Sharing out the kinetic energy in H₅⁴⁺ as a piece of the face-centred cubic lattice

Nuclei 1–5, each of charge 1, are fixed at (0,0,0), (0,1,1), (0,2,0), (1,1,0) and (2,1,1), in units of 2/√2. An electron in ℝ³, at distances r₁, …, r₅ from them, has H = −½Δ − 1/r₁ − … − 1/r₅ in atomic units. How well do fragments of fewer than 5 nuclei bound its ground energy E from below?

Bounds are rounded outwards (lower ones down, upper ones up). Gaps, and the percentages of them closed, come from the printed bounds.

The point group Cs makes the sites within {1,3} equivalent. The distances are
site | to 1 | to 2 | to 3 | to 4 | to 5
1 | 0 | 2 | 2.83 | 2 | 3.46
2 | 2 | 0 | 2 | 2 | 2.83
4 | 2 | 2 | 2 | 0 | 2
5 | 3.46 | 2.83 | 3.46 | 2 | 0

If H is an average of Hamiltonians with charges on fewer sites, E is at least the average of their ground energies, since H's ground state is a trial state for each of these fragments. If each fragment's weight is shared among its images under Cs, it's enough to match the total charges 2 on {1,3}, 1 on {2}, 1 on {4} and 1 on {5}. Single atoms do best with charge 5 each and the weights 2/5, 1/5, 1/5 and 1/5, which gives E ≥ −12.5. For more sites, a search with linear programs picks weights, and charges in steps of 0.5. Beyond pairs it skips some sets of sites, favouring the most spread out. Pairs are certified in spheroidal coordinates, larger fragments by Birman–Schwinger.

With nearest-neighbour pairs:
−½Δ − 3/r₁ − 2/r₂ (sites 2 apart) ≥ −5.510, weight 1/2
−½Δ − 3/r₁ − 2/r₄ (sites 2 apart) ≥ −5.510, weight 1/6
−½Δ − 2/r₄ − 3/r₅ (sites 2 apart) ≥ −5.510, weight 1/3
The charges add up: (1/2)(3) + (1/6)(3) = 2 on {1,3}; (1/2)(2) = 1 on {2}; (1/6)(2) + (1/3)(2) = 1 on {4}; (1/3)(3) = 1 on {5}. So E ≥ −(1/2)(5.510) − (1/6)(5.510) − (1/3)(5.510) ≥ −5.510.

With all pairs:
−½Δ − 2.5/r₁ − 2.5/r₃ (sites 2.83 apart) ≥ −4.042, weight 1/5
−½Δ − 2.5/r₁ − 2.5/r₅ (sites 3.46 apart) ≥ −3.857, weight 2/5
−½Δ − 2.5/r₂ − 2.5/r₄ (sites 2 apart) ≥ −4.528, weight 2/5
The charges add up: (1/5)(5) + (2/5)(2.5) = 2 on {1,3}; (2/5)(2.5) = 1 on {2}; (2/5)(2.5) = 1 on {4}; (2/5)(2.5) = 1 on {5}. So E ≥ −(1/5)(4.042) − (2/5)(3.857) − (2/5)(4.528) ≥ −4.163.

With triples:
−½Δ − 1.5/r₁ − 1.5/r₂ − 1.5/r₃ (sites 2, 2.83, 2 apart) ≥ −2.805, weight 2/9
−½Δ − 2/r₁ − 2/r₃ − 2/r₄ (sites 2.83, 2, 2 apart) ≥ −4.173, weight 1/6
−½Δ − 1.5/r₁ − 1.5/r₃ − 1.5/r₅ (sites 2.83, 3.46, 3.46 apart) ≥ −2.215, weight 2/9
−½Δ − 1.5/r₂ − 1.5/r₄ − 1.5/r₅ (sites 2, 2.83, 2 apart) ≥ −2.805, weight 2/9
−½Δ − 2/r₂ − 2/r₄ − 2/r₅ ≥ −4.173, weight 1/6
The charges add up: (2/9)(3) + (1/6)(4) + (2/9)(3) = 2 on {1,3}; (2/9)(1.5) + (2/9)(1.5) + (1/6)(2) = 1 on {2}; (1/6)(2) + (2/9)(1.5) + (1/6)(2) = 1 on {4}; (2/9)(1.5) + (2/9)(1.5) + (1/6)(2) = 1 on {5}. So E ≥ −(2/9)(2.805) − (1/6)(4.173) − (2/9)(2.215) − (2/9)(2.805) − (1/6)(4.173) ≥ −3.130.

With quadruples:
−½Δ − 1.5/r₁ − 1.5/r₂ − 1.5/r₃ − 1.5/r₄ (sites 2, 2.83, 2, 2, 2, 2 apart) ≥ −3.783, weight 4/21
−½Δ − 1.5/r₁ − 1/r₂ − 1.5/r₃ − 1.5/r₅ (sites 2, 2.83, 3.46, 2, 2.83, 3.46 apart) ≥ −2.844, weight 1/7
−½Δ − 1/r₁ − 1/r₂ − 1/r₄ − 1/r₅ (sites 2, 2, 3.46, 2, 2.83, 2 apart) ≥ −2.141, weight 3/7
−½Δ − 1.5/r₁ − 1.5/r₂ − 1.5/r₄ − 1.5/r₅ ≥ −3.615, weight 2/21
−½Δ − 1.5/r₁ − 1.5/r₃ − 1/r₄ − 1.5/r₅ (sites 2.83, 2, 3.46, 2, 3.46, 2 apart) ≥ −2.911, weight 1/7
The charges add up: (4/21)(3) + (1/7)(3) + (3/7)(1) + (2/21)(1.5) + (1/7)(3) = 2 on {1,3}; (4/21)(1.5) + (1/7)(1) + (3/7)(1) + (2/21)(1.5) = 1 on {2}; (4/21)(1.5) + (3/7)(1) + (2/21)(1.5) + (1/7)(1) = 1 on {4}; (1/7)(1.5) + (3/7)(1) + (2/21)(1.5) + (1/7)(1.5) = 1 on {5}. So E ≥ −(4/21)(3.783) − (1/7)(2.844) − (3/7)(2.141) − (2/21)(3.615) − (1/7)(2.911) ≥ −2.805.

All 5 nuclei together, with 10 Sturmian shells each, give −2.6576 ≤ E ≤ −2.6513 in 1.6 s. Gaps are measured from −2.6513.
fragments | site sets tried | lower | gap/(−E) | previous gap closed | added time
atoms | 4 | −12.5 | 371% | – | –
nearest-neighbour pairs | 4 | −5.510 | 108% | 71% | 0.3 s
all pairs | 7 | −4.163 | 57% | 47% | 0.1 s
triples | 6 | −3.130 | 18% | 68% | 19 s
quadruples | 4 | −2.805 | 5.8% | 68% | 20 s

By weight, the chosen pairs are 2.75 apart, against 2.46 over all 10 pairs. Searching again without one pair and its equivalents takes −4.163 to −4.260 for {1,3}, −4.237 for {1,5} and −4.237 for {2,4}. The pair bound lets each fragment choose its own state, with these uncertified moments:
state | ⟨−½Δ⟩ | ⟨1/r⟩ at 1,3 | ⟨1/r⟩ at 2 | ⟨1/r⟩ at 4 | ⟨1/r⟩ at 5
{1,3}, charges 2.5, 2.5 | 2.98 | 1.40 | – | – | –
{1,5}, charges 2.5, 2.5 | 3.07 | 1.39 | – | – | 1.39
{2,4}, charges 2.5, 2.5 | 2.76 | – | 1.46 | 1.46 | –
all 5 | 0.67 | 0.603 | 0.774 | 0.904 | 0.439
On average they pay 2.93 of kinetic energy for 7.09 of attraction, where the real state pays 0.67 for 3.3.

The nuclei repel by at least 4.284, so the −4.163 from all pairs, unlike the atoms' bound, puts this geometry above −0.5, the energy of hydrogen and 4 distant bare nuclei.